Glauber dynamics of the hard-core gas on the square–octagon lattice

Every site of the square–octagon lattice (each site has 2 square bonds and 1 linking bond) has a particle (●) or none (○). A configuration's weight has a factor 0 per bond with both ends occupied and 2 per particle. At rate 1 each site is redrawn given the rest. Bound the generator's least nonzero decay rate Δ, for all large periodic systems whose sides are multiples of 6 cells.

All bounds and ranges are rounded outwards (lower limits down, upper ones up).

Dobrushin's bound. A one-site difference between two coupled copies heals at rate 1. It spreads to a neighbour no faster than its influence, the total variation by which it changes that neighbour's law. So Δ ≥ 1 − Σ influence. Throughout, outside neighbours are treated as independent, even if shared or adjacent, which only adds cases. A site's law, as one neighbour (the partner) changes, with one row for each value of its odds:
other neighbours | odds ●:○ without the partner | P(●) if the partner is ●, ○ | influence
square bond:
square ●, linking ● | 0:1 | 0, 0 | 0
square ○, linking ○ | 2:1 | 0, 2/3 | 2/3
linking bond:
square ●● | 0:1 | 0, 0 | 0
square ○○ | 2:1 | 0, 2/3 | 2/3
Here 1 − (2·2/3 + 1·2/3) is −1, so it fails.

Pairs. Minus the generator is a sum H of projectors hₓ = 1 − (conditional average over site x), which commute unless adjacent, so H² ≥ H + Σ{h,h′} over bonds. Also {h,h′} ≥ −c(h + h′), with c the two sites' maximal correlation given the rest. The largest distinct values:
bond | their odds without each other | joint weights | c²
square | 2:1, 2:1 | [[0,2], [2,1]] | 4²/(2·3·2·3) = 4/9
linking | 2:1, 2:1 | [[0,2], [2,1]] | 4²/(2·3·2·3) = 4/9
So the largest c on each bond equals the largest influence, and this gains nothing on Dobrushin.

Clusters. A semidefinite program shares the products in H² among the bonds and the connected sets of k sites, so that each set's Σb{h,h′} + Σah is ≥ 0 for every boundary. Then Δ ≥ 1 − Σa, summed over the sets that contain a site.
k | shapes | boundary cases | Δ ≥ (each a constant) | Δ ≥ (each a depends on the neighbours) | unknowns in the latter | seconds
2 | 2 | 4 | fails (≈ −1.0) | fails (≈ −1.0) | 2 | 0.01
3 | 2 | 16 | fails (≈ −0.41) | fails (≈ −0.41) | 12 | 0.02
4 | 5 | 48 | fails (≈ −0.16) | fails (≈ −0.16) | 34 | 0.06
5 | 6 | 125 | fails (≈ −0.085) | fails (≈ −0.085) | 78 | 0.2

Upper bound. Δ ≤ ⟨H²⟩/⟨H⟩ for any test function. Take Σεₓuₓ, with u = 1, 0 on ●, ○ and ε alternating in sign. With dₓ = hₓuₓ, the ratio is 1 + 2Σ_bonds Re(ε*ε′)⟨dd′⟩/Σ_sites |ε|²⟨d²⟩. Each average lies between its extremes over all boundary conditions of a surrounding patch:
patch | ⟨d²⟩ | ⟨dd′⟩ square | ⟨dd′⟩ linking | Δ ≤
6 sites (0.01 s) | 0.022 to 0.207 | 0.0054 to 0.0889 | 0.0037 to 0.0889 | 0.930
10 sites (0.02 s) | 0.022 to 0.169 | 0.0054 to 0.0434 | 0.0037 to 0.0656 | 0.915
14 sites (0.04 s) | 0.042 to 0.169 | 0.0054 to 0.0383 | 0.0078 to 0.0499 | 0.890
20 sites (0.7 s) | 0.054 to 0.167 | 0.0088 to 0.0383 | 0.0094 to 0.0499 | 0.839
Per cell, the last is 1 + (−8·0.0088 − 4·0.0094)/(4·0.167). So Δ ≤ 0.839, and none of these lower bounds is positive.